Boundary terms in a cluster bound for the spinless t–V model on a two-dimensional net with 16-rings and four sites per cell at n = 3/8

Spinless fermions move on an infinite two-dimensional lattice with sites A, B, C and D in each cell. Each cell's bonds, with the far end's cell offset in brackets, are of three types:
  α: A–C, B–D
  β: A–D
  γ: C–C(1,0), B–B(1,1)
Coordination numbers are 2 for A and D, and 3 for B and C.

  H = Σ_bonds [−t T_ij + V n_i n_j],

with T_ij = c†_i c_j + h.c. and n_i = c†_i c_i. Here t = 1 and V = 1. There are n = 3/8 fermions per site, or 3/2 per cell, and e is the ground-state energy per site.

Take the cluster A00 B00 C00 D00 C01 A11 B11 C11 D11, with sites numbered 1 to 9 in that order. Sites are named by position, so B10 is site B of cell (1,0). Which equalities between the means of equivalent operators raise its lower bound on e most, starting from equal weights?

Bounds are rounded outwards (lower ones down, upper ones up). Gaps and percentages come from the printed numbers.

Averaging a ground state over the lattice's symmetries keeps its energy and gives equivalent terms equal means. The equivalent sites are A ~ D and B ~ C. So if a cluster operator h has the same total coefficient, for each type of term, as one cell of H − μ Σ n_i, then 4e − 1.5μ = ⟨h⟩, which is at least the lowest level λ of h over all sectors of particle number. Each bound has its own best μ, and a cluster's means refer to a mixture of the lowest states of h with the right density. The cluster has the bonds α 13 24 68 79, β 14 69, γ 27 58. Equal weights give
  h = −0.5(T_13 + T_14 + T_24 + T_68 + T_69 + T_79) − (T_27 + T_58) + 0.5(n_1 n_3 + n_1 n_4 + n_2 n_4 + n_6 n_8 + n_6 n_9 + n_7 n_9) + (n_2 n_7 + n_5 n_8) − μ[0.5(n_1 + n_4 + n_6 + n_9) + 0.4(n_2 + n_3 + n_5 + n_7 + n_8)],
and e ≥ −0.7702 at μ ≈ −0.35. The largest sector has 126 states. Some of the means that should agree are (uncertified)
  T_13 0.809, T_24 0.358, T_68 0.368, T_79 0.403;
  n_1 n_3 0.004, n_2 n_4 0.054, n_6 n_8 0.075, n_7 n_9 0.072;
  T_14 0.544, T_69 0.471;
  T_27 0.834, T_58 0.911;
  n_1 0.487, n_4 0.222, n_6 0.262, n_9 0.300;
  n_2 0.448, n_3 0.349, n_5 0.458, n_7 0.434, n_8 0.473.

Upper bounds come from trial states. Uncorrelated sites, filled at random, have energy 45/256. A Hartree–Fock state with about equal densities on equivalent sites gives e ≤ −0.5589. Separate strips holding 14/15 of the bonds, in matrix-product states of bond dimension 50, give e ≤ −0.5420. A gap is the distance from a lower bound to −0.5589, relative to the energy 45/256 + 0.5589 ≈ 0.7347 gained over the uncorrelated sites.

If operators F and G are equivalent in the lattice, a multiple of F − G may be added to h, and the best one forces ⟨F⟩ = ⟨G⟩. For the five types of operator whose means disagree most, among simple ones on up to three orbitals, imposing just the most violated relation gives
  T_13 − T_24, with mean 0.451: e ≥ −0.7538;
  T_34 − T_12, with mean 0.341: e ≥ −0.7601;
  n_1 − n_4, with mean 0.265: e ≥ −0.7619;
  n_8 T_13 − n_3 T_68, with mean 0.255: e ≥ −0.7512;
  n_2 T_13 − n_3 T_24, with mean 0.226: e ≥ −0.7576.
Each step below makes such trials and keeps the best, reoptimizing all coefficients. An arrow is a translation, and ~ another symmetry.
step | F | G | their sites | ⟨F⟩, ⟨G⟩ before | both after | lower bound | its rise as a share of the starting gap
1 | n_8 T_13 | n_3 T_68 | C11 A00 C00 ~ C00 A11 C11 | 0.382, 0.127 | 0.293 | −0.7512 | 9.0%
2 | T_13 | T_24 | A00 C00 ~ B00 D00 | 0.784, 0.404 | 0.534 | −0.7416 | 4.5%
3 | T_58 | T_27 | C01 C11 ~ B00 B11 | 0.860, 0.723 | 0.795 | −0.7366 | 2.4%
4 | n_2 T_14 | n_3 T_14 | B00 A00 D00 ~ C00 A00 D00 | 0.239, 0.103 | 0.186 | −0.7311 | 2.6%
5 | T_56 | T_29 | C01 A11 ~ B00 D11 | 0.360, 0.197 | 0.256 | −0.7270 | 1.9%
6 | n_8 | n_5 | C11 → C01 | 0.486, 0.362 | 0.431 | −0.7258 | 0.6%
7 | T_28 | T_57 | B00 C11 ~ C01 B11 | −0.070, −0.158 | −0.109 | −0.7250 | 0.4%
8 | n_8 | n_3 | C11 → C00 | 0.431, 0.385 | 0.426 | −0.7245 | 0.2%
9 | T_34 | T_67 | C00 D00 ~ A11 B11 | 0.242, 0.174 | 0.198 | −0.7240 | 0.2%
10 | T_24 | T_79 | B00 D00 → B11 D11 | 0.503, 0.455 | 0.481 | −0.7236 | 0.2%
11 | n_4 T_27 | n_9 T_27 | D00 B00 B11 ~ D11 B00 B11 | 0.205, 0.161 | 0.182 | −0.7232 | 0.2%
12 | T_48 | T_39 | D00 C11 ~ C00 D11 | 0.006, −0.042 | −0.014 | −0.7230 | 0.1%
13 | n_8 T_56 | n_2 T_47 | C11 C01 A11 ~ B00 D00 B11 | −0.055, −0.068 | −0.063 | −0.7227 | 0.1%
14 | T_68 | T_79 | A11 C11 ~ B11 D11 | 0.493, 0.479 | 0.481 | −0.7226 | 0.05%
15 | n_7 n_9 | n_1 n_3 | B11 D11 ~ A00 C00 | 0.064, 0.052 | 0.061 | −0.7223 | 0.1%

At step 4 the largest mismatch, 0.173 between T_56 and T_47, would have gained 0.0028, against 0.0055 for the one kept. Steps 1, 4, 5, 7, 9, 11, 12 and 13 bring in operators that h did not contain. Rounded to three decimals, the final certificate, at μ = −0.438, adds to h
  0.025(n_8 T_13 − n_3 T_68) + 0.37(T_13 − T_24) + 0.57(T_58 − T_27) + 0.144(n_2 T_14 − n_3 T_14) + 0.135(T_56 − T_29) − 0.014(n_8 − n_5) + 0.029(T_28 − T_57) + 0.14(n_8 − n_3) + 0.059(T_34 − T_67) + 0.08(T_24 − T_79) + 0.056(n_4 T_27 − n_9 T_27) + 0.026(T_48 − T_39) + 0.266(n_8 T_56 − n_2 T_47) + 0.111(T_68 − T_79) + 0.145(n_7 n_9 − n_1 n_3).
With 0, 1, 2, … fermions the lowest levels are about 0.00, −1.76, −2.13, −2.232, −2.232, −2.00, −0.78, 0.94, 3.29, 6.75. The proved minimum gives e ≥ [−2.2323 − 0.438 × 1.5]/4 ≥ −0.7224. A separate certificate, not shown, has less rounded coefficients, and its own minimum over all particle numbers gives −0.7223.

Optimizing the weights of H's terms imposes 17 relations and gives −0.7226. Whole families add to that:
family | more relations | lower bound | share of that gap closed
+ T_ij | 13 | −0.7216 | 0.6%
+ n_k n_i n_j | 38 | −0.7220 | 0.4%
+ n_i n_j | 13 | −0.7223 | 0.2%
+ the families on up to two orbitals together | 26 | −0.7215 | 0.7%
The single families' largest mismatches at the optimized weights are T_18 0.146 against T_36 0.077; n_5 n_6 n_7 0.054 against n_3 n_4 n_7 0.049; n_1 n_2 0.137 against n_3 n_4 0.129.
The last row took 0.6 s from a warm start, and the 15 chosen relations reach 98% of its gain over their starting point.

The gap 0.1626 of the best bound splits among the terms of H by the difference of their uncertified means:
term | coefficient per site | mean in the bound | in the best trial state | part of the gap
T_ij on α bonds | −0.5 | 0.483 | 0.516 | −0.017
n_i n_j on α bonds | 0.5 | 0.061 | 0.073 | 0.006
T_ij on β bonds | −0.25 | 0.553 | 0.678 | −0.031
n_i n_j on β bonds | 0.25 | 0.020 | 0.050 | 0.008
T_ij on γ bonds | −0.5 | 0.772 | 0.433 | 0.170
n_i n_j on γ bonds | 0.5 | 0.018 | 0.072 | 0.027

Result: −0.7215 ≤ e ≤ −0.5589, a gap of 22%. The lower bound comes from adding the families on up to two orbitals together, by a separate certificate that is not shown.